Delsarte–Yudin and Cohn–Woo three-point bounds for 16 particles on the sphere S⁹ with the Riesz repulsion 1/r²

N = 16 classical particles lie on the unit sphere in ℝ¹⁰, and r is the chord between two. The energy E sums 1/r² over all 120 pairs, and E₀ is its minimum.

Bounds are rounded outwards (lower ones down, upper ones up) after allowing for numerical error, which can move even a round value. The percentages that pairs and triples leave or close come from the printed bounds.

With t = x·y = 1 − r²/2, a pair has f(t) = 1/(2 − 2t). The zonal polynomials of S⁹ are P₁ = t, P₂ = (10t² − 1)/9, P₃ = (4t³ − t)/3, P₄ = (56t⁴ − 24t² + 1)/33, … By the addition theorem, each structure factor S_k = 1 + (1/8) Σ_pairs P_k(t) is a sum of squares. For h = Σ c_k P_k,
E = 128 c₀ − 8 h(1) + Σ_pairs (f − h) + 8 Σ_(k≥1) c_k S_k,
so E₀ ≥ 128 c₀ − 8 h(1) if h ≤ f and c₁, c₂, … ≥ 0.

Where should h touch f? The uniform moments are ⟨t^j⟩ = 0, 1/10, 0, … If S₁ to S_m vanished, a particle's 15 partners would have Σ t^j = 16⟨t^j⟩ − 1 = −1, 3/5, −1, … up to j = m. Rule m, the Gauss or Radau quadrature for these sums, puts w partners at each root t of a polynomial. As f's derivatives are nonnegative, its Hermite interpolant there is an h ≤ f. Each has c_k ≥ 0, and proves E₀ ≥ 8 Σ w f. The last column is the rule's own 1 + Σ w P_(m+1)(t), which no real configuration can make negative. All entries are calculated from the unrounded t and w.
m | polynomial | t (w) | f(t) | lower bound | S_(m+1)
1 | 15t + 1 | −1/15 (15) | 0.4688 | 56.24 | −0.59
2 | (t + 1)(35t + 1) | −1 (0.59), −1/35 (14.41) | 0.2500, 0.4861 | 57.222 | 0.55
At m = 3, 25t² + 45t + 2 has a root outside (−1, 1). Rule 2 has S₄ = 2.0, S₅ = 0.35, S₆ = 1.4, S₇ = 0.44, S₈ = 1.7, and nothing negative up to k = 14, so by duality those degrees add nothing.

For an explicit h of degree 2, round the nodes to −1, 0, 0 (doubled where h is tangent). Calculated unrounded and shown to 5 decimals, f's divided differences are
order 0: 0.25, 0.5, 0.5
order 1: 0.25, 0.5
order 2: 0.25
h = 0.25 + 0.25(t + 1) + 0.25(t + 1)t
= 0.5 + 0.5t + 0.25t²
= 0.525 + 0.5 P₁ + 0.225 P₂.
Here f − h = (t + 1)t² f⁽³⁾(ξ)/6 ≥ 0, h(1) = 1.25 and E₀ ≥ 57.19.

Could real particles follow rule 2? Call its shells A, B. The polynomials ℓ_a = Σ ℓ_ak P_k that are 1 on shell a and 0 on the others are −0.0294 − 1.0294 P₁, 1.0294 + 1.0294 P₁. Sums of their products would be uniform averages, so a pair in shell c, at t, would carry 16 Σ ℓ_ak ℓ_bk P_k(t)/n_k − ℓ_a(1)δ_bc − ℓ_b(1)δ_ac triangles with the other sides a and b, where n_k = 1, 10 counts harmonics. The table uses the unrounded t and ℓ.
ab on c | Gram determinant | count
AA on A | −4 | 0.436
AB on A | −1.058 | −0.848
BB on A | −0.003 | 15.26
AA on B | −1.058 | −0.035
AB on B | −0.003 | 0.623
BB on B | 0.998 | 12.789
The count is negative for AB on A and AA on B. The count is positive, although a negative determinant forbids the triangle, for AA on A, BB on A and AB on B.

For three distinct particles x, y, z let u = x·y, v = x·z, p = y·z − uv and q = (1 − u²)(1 − v²). The zonal polynomials of the azimuths about x become Q₀ = 1, Q₁ = p, Q₂ = (9p² − q)/8, Q₃ = (11p³ − 3pq)/8, Q₄ = (143p⁴ − 66p²q + 3q²)/80, Q₅ = (39p⁵ − 26p³q + 3pq²)/16, … Averaged over triples, M_k[i, j] = 14⟨u^i v^j Q_k⟩ + ⟨u^(i+j) (1 − u²)^k⟩ is positive semidefinite, by the same addition theorem, and the Gram determinant requires q ≥ p². A semidefinite program adds this up to total degree D, and interval arithmetic verifies its bound.
D | moments | nearest shells t (w) with w > 0.06, uncertified | lower bound | seconds
4 | 10 | −1 (0.6), −0.12 (1.8), −0.02 (12.6) | 57.277 | 0.05
6 | 22 | −0.93 (0.7), −0.07 (5.4), 0.0002 (8.9) | 57.335 | 0.2
8 | 40 | −1 (0.1), −0.95 (0.4), −0.35 (0.9), −0.01 (13.5) | 57.4048 | 0.4
10 | 66 | −1 (0.5), −0.24 (2), 0 (12.5) | 57.4090 | 1.2
12 | 101 | −1 (0.5), −0.24 (2), 0 (12.5) | no gain | 1.8
14 | 146 | −1 (0.5), −0.24 (2), 0 (12.5) | no gain | 2.5

The best of 1000 numerical descents has, numerically, 3 kinds of site (6 + 6 + 4). Its pairs lie at t = −1 (×3), −1/2 (×6), −1/3 (×6), 0 (×105), where f = 0.2500, 0.3333, 0.3750, 0.5000. Its verified energy gives 57.4090 ≤ E₀ ≤ 57.5001. Random positions average 68.57, so the correlation energy (the amount that the upper bound saves) is 11.07. Pairs alone leave 2.5% of the correlation energy. Triples close 19.8% of that at D = 4, 40.6% at D = 6, 65.7% at D = 8, 67.2% at D = 10, 67.2% at D = 12 and 67.2% at D = 14, leaving 0.82%.

At D = 6 the gain over pairs (uncertified) falls to 15% without M₁ and 24% without M₂. It stays above 95% without any one of q ≥ p², M₀ and M₃. At D = 10, S₁ to S₄ are 0, 0.036, 0.61, 1.9 in the relaxed optimum (where 0 means under 10⁻⁴) and 0, 0.051, 0.67, 1.7 in the trial. On the trial, the certificate's slack comes from M₂ (89%), pairs off the contacts (6%) and smaller terms (5%). No pair's slack can exceed the gap, so interval bounds on it show that a ground state has every r ≥ 0.64.